Exactly solvable pieces for the spin-1/2 Heisenberg model on the bond-decorated honeycomb lattice

Spins 1/2 sit on the infinite honeycomb lattice with an extra site on every bond. Its 2D cell has five sites (A1, A2, B1 to B3), and B2(−1,0) is B2 shifted by (−1,0) cells. Each cell's six bonds are equivalent, with J = 1: A1–B1, A1–B2(−1,0), A1–B3(0,−1), A2–B1, A2–B2, A2–B3.
H = Σ J Sᵢ·Sⱼ counts each bond once, with ħ = 1. Bound the ground-state energy per site, e.

Decimal bounds are rounded outwards (lower ones down, upper ones up). Gaps and percentages come from the printed numbers.

Let c be the mean of ⟨S·S⟩ over the bonds. There are 6/5 bonds per site, so e = (6/5)c. An operator inequality on a small piece, averaged over its symmetry copies, constrains c in any state. Minimizing e under such constraints gives a lower bound. A piece's sites are numbered as listed, and a sum of spins shares its letter with its quantum number.

Single bonds allow −3/4 ≤ c ≤ 1/4, so e ≥ −9/10, with the optimum c = −3/4.

Stars.
(a) On the three-arm star {A1, B1, B2(−1,0), B3(0,−1)}, K = S₂+S₃+S₄ and T = S₁+K give S₁·K = (1/2)T(T+1) − (1/2)K(K+1) − 3/8, with minimum −5/4 at (K, T) = (3/2, 1) (next −3/4 at (1/2, 0), then 1/4 at (1/2, 1)). Its three bonds give 3c ≥ −5/4, which the last optimum's −9/4 violates.
By (a), e = (2/5)(3c) ≥ −1/2, now at c = −5/12.

Trial states give upper bounds.
Put B1, B2 and B3 down and A1 and A2 up in every cell. Then 6 of 6 bonds are antiparallel, so c = −1/4 and e ≤ −3/10 = −0.3.
On each antiparallel bond, with i up and j down, now apply exp(−2iθ SˣᵢSʸⱼ), and write s = sin θ, u = cos θ. These gates commute, and a partner of spin S shortens a site's mean spin by u^(2S). Summing 2S over a site's partners gives m = 3 (A1, A2) and 2 (B1, B2, B3). With g = uᵐ⁻¹, a gated bond's ⟨S·S⟩ is multiplied by gᵢgⱼ + s(gᵢ + gⱼ):
  c = −(1/4)u³ − (1/4)su − (1/4)su²
At s = 0.43, c ≈ −0.36865 and e ≤ −0.4423.
Or isolate the bond {A1, B1} and the two-arm star {A2, B2, B3}, repeated in every cell. Rotation-averaged ground states make all other bonds vanish. On {A2, B2, B3}, K = S₂+S₃ and T = S₁+K give S₁·K = (1/2)T(T+1) − (1/2)K(K+1) − 3/8, with minimum −1 at (K, T) = (1, 1/2). So e ≤ (−3/4 − 1)/5 = −7/20 = −0.35.

Each row keeps the pieces above it, except in the last column. Gaps run from the exact fractions above to the −0.4423 of the gated state, relative to its magnitude.
pieces added | inequalities kept for these pieces (the strongest for each left side) | e ≥ | gap | e ≥ from these and single bonds
single bonds | 2 | −0.9000 | 103% | −0.9000
stars | 1 | −0.5000 | 13% | −0.5000

So −0.5000 ≤ e ≤ −0.4423.